Density-matrix bounds for doublet BeC⁺ as its bond stretches, (5e, 8o)

The bond length is set to r = 1.6, 1.85, 2.2, 2.7, 3.1 and 3.7 Å. At each point H is the Coulomb Hamiltonian of 5 electrons in the 8 natural orbitals of a ²B₂ CASSCF/6-31G solution, with 2 inner orbitals (2 a₁) kept full. This finite model is defined by its integrals in double precision, and its lower bounds say nothing about the continuum.

Orbitals at 1.85 Å (C2v labels; main atomic weights):
1 (a₁): σ; C 2s 75%, Be 2s 13%
2 (a₁): σ; C 2p 47%, Be 2s 31%
3 (b₂): C 2pπ
4 (a₁): σ*; Be 2s 51%, C 2p 39%
5 (b₁): C 2pπ
6 (b₂): Be 2pπ
7 (a₁): Be 2pσ
8 (b₁): Be 2pπ

E(r) is H's lowest doublet eigenvalue, in millihartree (mEh) from −51.952 hartree. The correlation energy will mean its depth below Φ, the high-spin determinant of these orbitals with most weight in that state. How do the lower bounds hold up along this path, and what do they prove about its shape?

Energy bounds are rounded outwards (lower ones down, upper ones up). The gaps and percentages that follow come from the printed numbers.

⟨H⟩ is linear in the one- and two-electron density matrices (the moments), so its minimum under conditions that every state obeys is a lower bound, here certified in interval arithmetic. The minimizing moments are called the optimum. With annihilators a, occupations n = a†a and their total N, ⟨B†B⟩ ≥ 0 for any linear combination B of monomials aa (D), a†a† (Q) or a†a (G). For aaa (T1) or a†aa (T2), the three-electron terms cancel in ⟨B†B + BB†⟩ ≥ 0. With S_z = S = 1/2, the sum rules are ⟨X(N↑ − 3)⟩ = ⟨X(N↓ − 2)⟩ = ⟨XS₊⟩ = 0 for X = 1 or a†a.

Full CI gives the trial state Ψ (²B₂), which is numerically exact, so the gaps below are the lower bounds' own slack.
r | natural occupations | weight of Φ | correlation energy | E ≤
1.6 Å | 1.96 1.82 0.98 0.11 0.08 0.03 0.01 0.01 | 0.88 | 85.8 | −71.320
1.85 Å | 1.95 1.81 0.98 0.15 0.06 0.03 0.01 0.01 | 0.86 | 93.7 | −93.327
2.2 Å | 1.95 1.74 0.99 0.24 0.05 0.01 0.01 0.01 | 0.82 | 99.1 | −88.564
2.7 Å | 1.94 1.63 1.00 0.36 0.04 0.01 0.01 0.01 | 0.75 | 109 | −68.174
3.1 Å | 1.94 1.52 1.00 0.47 0.04 0.01 0.01 0.01 | 0.67 | 123 | −53.324
3.7 Å | 1.95 1.31 1.00 0.68 0.04 0.01 0.00 0.00 | 0.54 | 158 | −39.536
At 3.7 Å, Φ is a poor reference. It may lie well above the Hartree–Fock determinant, which would make the relative gaps there look smaller.

Lower bounds, with each gap as a share of the correlation energy:
r | DQ | DQG | DQG+T1 | DQG+T1+T2
1.6 Å | −353 (328%) | −89.07 (21%) | −85.27 (16%) | −72.129 (0.94%)
1.85 Å | −403 (330%) | −110.96 (19%) | −107.31 (15%) | −94.146 (0.87%)
2.2 Å | −416 (330%) | −105.57 (17%) | −101.32 (13%) | −89.220 (0.66%)
2.7 Å | −439 (340%) | −83.33 (14%) | −78.18 (9.2%) | −68.652 (0.44%)
3.1 Å | −458 (329%) | −69.86 (13%) | −62.36 (7.3%) | −53.741 (0.34%)
3.7 Å | −486 (283%) | −62.3 (14%) | −47.85 (5.3%) | −39.910 (0.24%)
mean seconds | 0.3 | 0.5 | 0.9 | 7.6

Next is the DQG optimum, uncertified. An eigenvalue is the least value of a condition's mean square over B with coefficients of norm 1 (– if above −10⁻⁵). At every point another doublet is so close that the optimum may resemble a mixture of states.
r | DQG gap | largest difference from Ψ's occupations | T1 eigenvalue | T2 eigenvalue | gap closed by T1
1.6 Å | 17.75 | 0.35 | −0.017 | −0.026 | 21%
1.85 Å | 17.633 | 0.26 | −0.020 | −0.036 | 21%
2.2 Å | 17.006 | 0.18 | −0.016 | −0.031 | 25%
2.7 Å | 15.156 | 0.12 | −0.016 | −0.028 | 34%
3.1 Å | 16.536 | 0.12 | −0.031 | −0.033 | 45%
3.7 Å | 22.764 | 0.14 | −0.053 | −0.057 | 63%

At 1.85 Å, Ψ has the leading weights |22100000⟩ 0.864, |20120000⟩ 0.051, |21010100⟩ 0.015 (digits are occupations of that point's natural orbitals, in order). The DQG optimum violates T2, for example on orbitals 2 [σ], 3 [C 2pπ], 4 [σ*] and 5 [C 2pπ]. Take B₁ = a†₂↓a₅↑a₄↑, B₂ = a†₃↓a₅↑a₃↑ and B₃ = a†₅↓a₄↑a₂↑, with {B₂†, B₃} = 0 (braces are anticommutators).
rounded mean of | Ψ | DQG
{B₁†, B₁} = (1−n₂↓)n₄↑n₅↑ + n₂↓(1−n₄↑)(1−n₅↑) = n₂↓ − n₂↓n₄↑ − n₂↓n₅↑ + n₄↑n₅↑ | 0.875 | 0.642
{B₂†, B₂} = n₃↑(1−n₃↓)n₅↑ + (1−n₃↑)n₃↓(1−n₅↑) | 0.042 | 0.023
{B₃†, B₃} = n₂↑n₄↑(1−n₅↓) + (1−n₂↑)(1−n₄↑)n₅↓ | 0.032 | 0.012
{B₁†, B₂} = −[n₅↑ + (1−n₅↑)]a†₃↓a†₄↑a₃↑a₂↓ = −a†₃↓a†₄↑a₃↑a₂↓ | −0.092 | −0.081
{B₁†, B₃} = [n₄↑ + (1−n₄↑)]a†₅↑a†₅↓a₂↓a₂↑ = a†₅↑a†₅↓a₂↓a₂↑ | −0.111 | −0.092
For B = B₁ + 2B₂ + 4B₃, the last column gives ⟨B†B + BB†⟩ = 0.642 + 4×0.023 + 16×0.012 − 4×0.081 − 8×0.092 = −0.134, against 0.299 in Ψ. Alone, this 3×3 block gives E ≥ −110.91, closing 0.3% of the gap.

That optimum also violates T1, for example on orbitals 2 [σ], 3 [C 2pπ], 4 [σ*] and 5 [C 2pπ]. Take B₁ = a₅↓a₅↑a₄↑, B₂ = a₄↑a₃↓a₃↑ and B₃ = a₄↑a₂↓a₂↑.
rounded mean of | Ψ | DQG
{B₁†, B₁} = n₄↑n₅↑n₅↓ + (1−n₄↑)(1−n₅↑)(1−n₅↓) = 1 − n₄↑ − n₅↑ − n₅↓ + n₄↑n₅↑ + n₄↑n₅↓ + n₅↑n₅↓ | 0.891 | 0.656
{B₂†, B₂} = n₃↑n₃↓n₄↑ + (1−n₃↑)(1−n₃↓)(1−n₄↑) | 0.013 | 0.248
{B₃†, B₃} = n₂↑n₂↓n₄↑ + (1−n₂↑)(1−n₂↓)(1−n₄↑) | 0.020 | 0.016
{B₁†, B₂} = [n₄↑ + (1−n₄↑)]a†₅↑a†₅↓a₃↓a₃↑ = a†₅↑a†₅↓a₃↓a₃↑ | 0.000 | 0.004
{B₁†, B₃} = [n₄↑ + (1−n₄↑)]a†₅↑a†₅↓a₂↓a₂↑ = a†₅↑a†₅↓a₂↓a₂↑ | −0.111 | −0.092
{B₂†, B₃} = [n₄↑ + (1−n₄↑)]a†₃↑a†₃↓a₂↓a₂↑ = a†₃↑a†₃↓a₂↓a₂↑ | 0.000 | −0.043
For B = B₁ + B₂ + 6B₃, the last column gives ⟨B†B + BB†⟩ = 0.656 + 0.248 + 36×0.016 + 2×0.004 − 12×0.092 − 12×0.043 = −0.132, against 0.292 in Ψ. Alone, this 3×3 block gives E ≥ −110.94, closing 0.1% of the gap.

At 3.7 Å, where the DQG gap is largest in mEh, Ψ has the leading weights |22100000⟩ 0.540, |20120000⟩ 0.234, |21110000⟩ 0.195. The DQG optimum violates T2, for example on orbitals 2 [σ], 3 [C 2pπ], 4 [σ*] and 8 [Be 2pπ]. Take B₁ = a†₃↓a₈↑a₄↑ and B₂ = a†₃↓a₈↑a₂↑.
rounded mean of | Ψ | DQG
{B₁†, B₁} = (1−n₃↓)n₄↑n₈↑ + n₃↓(1−n₄↑)(1−n₈↑) = n₃↓ − n₃↓n₄↑ − n₃↓n₈↑ + n₄↑n₈↑ | 0.001 | 0.008
{B₂†, B₂} = n₂↑(1−n₃↓)n₈↑ + (1−n₂↑)n₃↓(1−n₈↑) | 0.000 | −0.004
{B₁†, B₂} = [(1−n₃↓)n₈↑ − n₃↓(1−n₈↑)]a†₄↑a₂↑ = −(n₃↓ − n₈↑)a†₄↑a₂↑ | 0.000 | 0.034
The last column's −0.004 for B₂ is already impossible, and the cross term makes it worse. For B = B₁ − B₂, ⟨B†B + BB†⟩ = 0.008 − 0.004 − 2×0.034 = −0.064, against 0.001 in Ψ. Alone, this 2×2 block gives E ≥ −61.4, closing 4.0% of the gap.

That optimum also violates T1, for example on orbitals 2 [σ], 3 [C 2pπ], 4 [σ*] and 5 [C 2pπ]. Take B₁ = a₅↑a₃↑a₂↑ and B₂ = a₅↑a₄↑a₃↑.
rounded mean of | Ψ | DQG
{B₁†, B₁} = n₂↑n₃↑n₅↑ + (1−n₂↑)(1−n₃↑)(1−n₅↑) = 1 − n₂↑ − n₃↑ − n₅↑ + n₂↑n₃↑ + n₂↑n₅↑ + n₃↑n₅↑ | 0.014 | 0.016
{B₂†, B₂} = n₃↑n₄↑n₅↑ + (1−n₃↑)(1−n₄↑)(1−n₅↑) | 0.008 | 0.011
{B₁†, B₂} = −[n₃↑n₅↑ − (1−n₃↑)(1−n₅↑)]a†₂↑a₄↑ = (1 − n₃↑ − n₅↑)a†₂↑a₄↑ | −0.004 | 0.029
In the last column the cross term's size exceeds the Cauchy–Schwarz limit √(0.016×0.011) = 0.013. For B = B₁ − B₂, ⟨B†B + BB†⟩ = 0.016 + 0.011 − 2×0.029 = −0.031, against 0.030 in Ψ. Alone, this 2×2 block gives E ≥ −61.8, closing 2.2% of the gap.

One point's lower bound and another's upper bound enclose E(3.7 Å) − E(1.85 Å), which the trial energies put at 53.791.
conditions | at least | at most | width over that
DQG | −62.3 − (−93.327) = 31.027 | −39.536 − (−110.96) = 71.424 | 75%
DQG+T1 | −47.85 − (−93.327) = 45.477 | −39.536 − (−107.31) = 67.774 | 41%
DQG+T1+T2 | −39.910 − (−93.327) = 53.417 | −39.536 − (−94.146) = 54.61 | 2.2%
DQG+T1+T2 proves that 1.85 Å is the lowest of these points in this orbital space, whereas DQG+T1 cannot rule out 2.2 Å.